When does the well e^(−3r) (1 − e^(−r))³ first bind in the s wave? Pointwise and averaged bounds

Take H = −∇² − g v(r) (ħ = 1, mass ½) in the continuum in three dimensions, with v(r) = e^(−3r) (1 − e^(−r))³. Bound states with ℓ = 0 appear at g = g₁, g₂, …. Write the radial function at zero energy as f/r, and bound g₁ by iterating from f₀ = 1. Compare the start 1 − e^(−2r), and the case of v multiplied by e^(−r).

Bounds are rounded outwards (lower ones down, upper ones up), and Temple's parameter ρ is rounded down. Errors and gaps come from the printed numbers.

Let h = Gf be the bounded solution of −h″ = v f with h(0) = 0. G has a positive kernel and eigenvalues 1/gⱼ, so g₁ lies between the extremes of f/Gf for any positive f (Collatz–Wielandt). Put fₙ₊₁ = Gfₙ.

v f₀ = e^(−3r) − 3e^(−4r) + 3e^(−5r) − e^(−6r)
f₁ = 19/1200 − e^(−3r)/9 + 3e^(−4r)/16 − 3e^(−5r)/25 + e^(−6r)/36
f₀/f₁ has its minimum 1/(19/1200) = 1200/19 ≈ 63.158 at r = ∞, and diverges at r = 0. Then f₂, f₃ and f₄ are found in the same way, but not written out.

G is symmetric, so aᵢ₊ⱼ = ∫₀^∞ v fᵢ fⱼ dr depends only on i + j, and each aₖ/aₖ₊₁ is a Rayleigh quotient above g₁.
a₀ = 1/3 − 3/4 + 3/5 − 1/6 = 1/60 ≈ 0.01666667
a₁ = 18937/99792000 ≈ 0.0001897647, a₀/a₁ = 1663200/18937 ≈ 87.82806
a₂ ≈ 2.3370182×10⁻⁶, a₁/a₂ = 579472200/7136401 ≈ 81.19950
a₃ ≈ 2.8985521×10⁻⁸, a₂/a₃ ≈ 80.62709
a₄ ≈ 3.5979437×10⁻¹⁰, a₃/a₄ ≈ 80.56135

Temple's inequality needs a number ρ ≤ g₂. Here Tr G = ∫ r v dr = 19/1200 ≈ 0.015833, so g₁ ≤ a₁/a₂ ≤ 81.2 gives g₂ ≥ 1/(19/1200 − 1/81.2) ≥ 284. With ρ = 284, g₁ ≥ (ρaₖ₊₁ − aₖ)/(ρaₖ₊₂ − aₖ₊₁) if the numerator is positive, and k = 0 gives about 0.0372265/0.000473948. The row for fₙ gives the extremes of fₙ₋₁/fₙ, and then Temple's lower and Rayleigh's upper bound from the unrounded moments up to a₂ₙ, each pair with its relative gap.

iterate | least ratio | greatest | gap/g₁ | Temple | Rayleigh | gap/g₁
f₁ | 63.1 | none | open | 78.5 | 81.20 | 3.4%
f₂ | 77.6 | 87.9 | 13% | 80.535 | 80.5614 | 0.033%
f₃ | 80.13 | 81.20 | 1.3% | 80.55184 | 80.55226 | 0.00052%
f₄ | 80.496 | 80.628 | 0.16% | 80.5520997 | 80.5521063 | 8.2×10⁻⁶%

A validated node count gives 80.55210383 < g₁ < 80.55210384, and g₂ ≈ 634.1. Measured from the middle of that interval, the last step divided the least ratio's error by 7.5 and Rayleigh's by 63. Knowing g₂ ≥ 634 would raise Temple's bound at f₂ to 80.55178, and cut its error from 0.021% to 0.00040%.

Starting instead from f₀ = 1 − e^(−2r):
v f₀ = e^(−3r) − 3e^(−4r) + 2e^(−5r) + 2e^(−6r) − 3e^(−7r) + e^(−8r)
f₁ = 3191/235200 − e^(−3r)/9 + 3e^(−4r)/16 − 2e^(−5r)/25 − e^(−6r)/18 + 3e^(−7r)/49 − e^(−8r)/64
f₀/f₁ has an interior minimum just above 73.4 at r ≈ 2.3, and has its maximum, from the slopes, 2/(11/840) = 1680/11 ≈ 152.73 at r = 0. Then f₂ is found in the same way, but not written out.
a₀ = 1/3 − 3/4 + 1/5 + 5/6 − 5/7 − 1/8 + 1/3 − 1/10 = 3/280 ≈ 0.01071429
a₁ ≈ 0.00013151971, a₀/a₁ = 419126400/5144849 ≈ 81.46525
a₂ ≈ 1.6306992×10⁻⁶, a₁/a₂ ≈ 80.65234
So a₁/a₂ gives g₁ ≤ 80.66, an error of 0.13% instead of 0.80%, and f₁/f₂ lies between 79.3 and 83.1, a gap of 4.7% instead of 13%.

For v multiplied by e^(−r), from f₀ = 1:
v f₀ = e^(−4r) − 3e^(−5r) + 3e^(−6r) − e^(−7r)
f₁ = 319/58800 − e^(−4r)/16 + 3e^(−5r)/25 − e^(−6r)/12 + e^(−7r)/49
f₀/f₁ has its minimum 1/(319/58800) = 58800/319 ≈ 184.33 at r = ∞, and diverges at r = 0. Then f₂ is found in the same way, but not written out.
a₀ = 1/4 − 3/5 + 1/2 − 1/7 = 1/140 ≈ 0.007142857
a₁ = 21949/784784000 ≈ 0.00002796821, a₀/a₁ = 5605600/21949 ≈ 255.3920
a₂ ≈ 1.1833004×10⁻⁷, a₁/a₂ ≈ 236.3576
a₃ ≈ 5.0411528×10⁻¹⁰, a₂/a₃ ≈ 234.7281
a₄ ≈ 2.1493536×10⁻¹², a₃/a₄ ≈ 234.5427
Tr G = 319/58800 ≈ 0.0054252 and g₁ ≤ a₁/a₂ ≤ 236.4 allow ρ = 836. Temple's quotient at f₂ is about (3.03110×10⁻⁷)/(1.29274×10⁻⁹), so the moments give 234.470 ≤ g₁ ≤ 234.543, while f₁/f₂ lies between 226.2 and 256. These gaps are 0.031% and 13% of the node count's g₁ ≈ 234.5.